Josephson array at offset charge 1/2 on the breathing pyrochlore lattice: moment bootstrap

On the infinite breathing pyrochlore lattice (up and down tetrahedra share corners), each site has a phase θ and an integer charge n = −i∂/∂θ. A site has 3 up bonds and 3 down bonds. With ν = n − 1/2 and θ_ij = θ_i − θ_j,
H = ½ Σ ν_i² − 0.2 Σ_up cos θ_ij − 0.4 Σ_down cos θ_ij.
Bound the ground-state energy per site, e.

Bounds and proved ranges are rounded outwards (lower ends down, upper ends up). Gaps come from the rounded bounds.

A first lower bound is an uncertainty relation. Let C + iS = 0.2 Σ_up exp i(θ − θ_j) + 0.4 Σ_down exp i(θ − θ_j) around a site, so that C² + S² ≤ 3.24. For A = ν − i(1/2)S, A†A ≥ 0 reads ν² ≥ ½C − ¼S². A site's energy is at least ½ν² − ½C ≥ (1/8)C² − ¼C − 0.405, so e ≥ −0.53. Using instead ν² ≥ 1/4 and C ≤ 1.8 gives −0.775.

Trial states give the upper bounds −0.2819 from a mean-field product with ⟨n⟩ = 0.50 and |⟨exp iθ⟩| = 0.76; −0.2975 from a product of clusters of 4 sites.

The bootstrap works with the moments of a large periodic lattice's ground state, which stays a ground state when averaged over the space group, complex conjugation, the global phase and (θ, ν) → (−θ, −ν). Let 1 be a neighbour of site 0 across an up bond and 2 be a neighbour across a down bond, with a prime for another such neighbour, and average over the choices. Products are Weyl-ordered. Then
e = ½⟨ν²⟩ − 0.3⟨cos(θ₀ − θ₁)⟩ − 0.6⟨cos(θ₀ − θ₂)⟩.
Minimizing this under constraints that the ground state obeys gives a lower bound. For any operators O, the matrix ⟨O†O′⟩ is positive (positivity), and ⟨[H, O]⟩ = 0 (stationarity). As no O can lower the energy, the matrix G(O, O′) = ½⟨O†[H, O′] + O′†[H, O]⟩ is positive too (stability). For example,
⟨[H, ν₀ exp i(θ₀ − θ₁)]⟩ = −0.1 − 0.2⟨cos(θ₁ − θ₁′)⟩ − 0.6⟨cos(θ₁ − θ₂)⟩ − ⟨ν₀ν₁ cos(θ₀ − θ₁)⟩ + ⟨ν₀² cos(θ₀ − θ₁)⟩ + 0.1⟨cos(2θ₀ − 2θ₁)⟩ + 0.2⟨cos(2θ₀ − θ₁ − θ₁′)⟩ + 0.6⟨cos(2θ₀ − θ₁ − θ₂)⟩ = 0
⟨[H, ν₀ exp i(θ₀ − θ₂)]⟩ = −0.2 − 0.3⟨cos(θ₁ − θ₂)⟩ − 0.4⟨cos(θ₂ − θ₂′)⟩ − ⟨ν₀ν₂ cos(θ₀ − θ₂)⟩ + ⟨ν₀² cos(θ₀ − θ₂)⟩ + 0.2⟨cos(2θ₀ − 2θ₂)⟩ + 0.3⟨cos(2θ₀ − θ₁ − θ₂)⟩ + 0.4⟨cos(2θ₀ − θ₂ − θ₂′)⟩ = 0
G(ν, ν) = 0.3⟨cos(θ₀ − θ₁)⟩ + 0.6⟨cos(θ₀ − θ₂)⟩
G(exp(iθ), exp(iθ)) = 1/2
G(ν exp(iθ), ν exp(iθ)) = 1/8 + (3/2)⟨ν²⟩ + 0.3⟨cos(θ₀ − θ₁)⟩ + 0.6⟨cos(θ₀ − θ₂)⟩
G(exp(iθ), ν exp(iθ)) = 1/4 + ⟨ν²⟩

The first rung is positivity for the operators 1, ν₀, and ν_j and exp ±iθ_0j for the 6 neighbours j of site 0. Later rungs add stationarity and stability, which grow with the moments in use, and these groups of operators (not counting any that the first rung has):
phases (25 operators): exp iθ within two steps
far (66 operators): ν and exp iθ_ij on bonds with an end within one step
two-step (66 operators): exp iθ_ik for two-step paths ijk that contain site 0
doubles (12 operators): exp 2iθ_ij on bonds at site 0
kicks (38 operators): exp iθ_i times 1, ν_i, ν_j or exp iθ_ij on the same bonds
currents (24 operators): ν_i exp ±iθ_ij there
integers: ⟨O†N(N − 1)O′⟩ is positive for phase factors O, as N = n₀ or n₀ + n_j is a whole number
Each dual certificate is checked in interval arithmetic. Its residual is controlled by a priori bounds from ⟨ν²⟩ ≤ 2.1, which holds because e is at most the energy of n = 0.

Each row keeps the earlier constraints. Where there was a choice, the first column shows the gap that each candidate would leave, and the best was taken. Gaps to −0.2975 are relative to the best trial state's gain over the state n = 0, which is 1/8 + 0.2975 = 0.4225.
gap if added | added | moments | largest matrix | e ≥ | gap | seconds (other candidates excluded)
– | first rung | 15 | 20 | −0.4098 | 27% | 0.01
phases 27%, far 24%, two-step 22%, doubles 18%, kicks 14%, currents 15%, integers 27%, stationarity 27%, stability 27% | kicks | 53 | 38 | −0.3579 | 14% | 0.02
phases 13%, far 12%, two-step 13%, doubles 14%, currents 14%, integers 14%, stationarity 14%, stability 14% | far | 143 | 86 | −0.3498 | 12% | 0.1
phases 12%, two-step 12%, doubles 12%, currents 11%, integers 12%, stationarity 12%, stability 12% | currents | 187 | 110 | −0.3456 | 11% | 0.2
phases 11%, two-step 11%, doubles 9.3%, integers 10%, stationarity 10%, stability 9.4% | doubles | 227 | 122 | −0.3369 | 9.3% | 0.3
phases 9.3%, two-step 9.0%, integers 9.1%, stationarity 9.2%, stability 8.4% | stability | 730 | 122 | −0.3330 | 8.4% | 1
phases 8.4%, two-step 8.1%, integers 8.4%, stationarity 8.0% | stationarity | 730 | 122 | −0.3313 | 8.0% | 2
phases 8.0%, two-step 7.8%, integers 7.9% | two-step | 1206 | 176 | −0.3305 | 7.8% | 6
phases 7.8%, integers 7.8% | integers | 1648 | 176 | −0.3304 | 7.8% | 11
– | phases | 1734 | 176 | −0.3304 | 7.8% | 11
The last rung has 139 stationarity equations. Its gap is 9.2% without far, 9.1% without currents, 8.4% without doubles, 8.4% without stability, 8.0% without stationarity, 7.9% without two-step and still 7.8% without any one of integers, kicks or phases.

Some optimal moments of the first and last rungs follow. They are uncertified, and quantities at an optimum use their unrounded values. Extremizing a moment on the last rung, with the energy held below the best trial state's, proves a range for it. A dash marks a first-rung moment that isn't in e, or a range that wasn't calculated.
moment | first rung | last rung | proved range
⟨ν²⟩ | 0.36 | 0.49 | 0.42 to 0.60
⟨cos(θ₀ − θ₁)⟩ | 0.66 | 0.62 | 0.45 to 0.66
⟨cos(θ₀ − θ₂)⟩ | 0.66 | 0.65 | 0.56 to 0.68
⟨ν₀ν₁⟩ | – | −0.035 | –
⟨cos(2θ₀ − 2θ₁)⟩ | – | 0.141 | –
At the last optimum, G(exp(iθ), ν exp(iθ))² ≤ G(exp(iθ), exp(iθ)) G(ν exp(iθ), ν exp(iθ)) reads 0.742² ≤ 0.500 × 1.44. In all, −0.3304 ≤ e ≤ −0.2975. Fitted to the last rung's moments, the operator A ≈ ν₀ − 0.22i Σ_up sin θ_0j − 0.32i Σ_down sin θ_0j + 0.041i Σ_up sin 2θ_0j + 0.053i Σ_down sin 2θ_0j has ⟨A†A⟩ = 0.015 before rounding, against 0.49 for its first term alone, so its square is a nearly tight constraint.

With kicks, far, currents, doubles and stability added, at other Josephson couplings:
factor | e ≥ | trial state's e | ⟨ν²⟩
1/4 | −0.016 | 0.051 | 0.006 to 0.33
1/2 | −0.087 | −0.050 | 0.05 to 0.42
2 | −0.959 | −0.934 | 0.63 to 0.85
4 | −2.379 | −2.313 | 0.98 to 1.22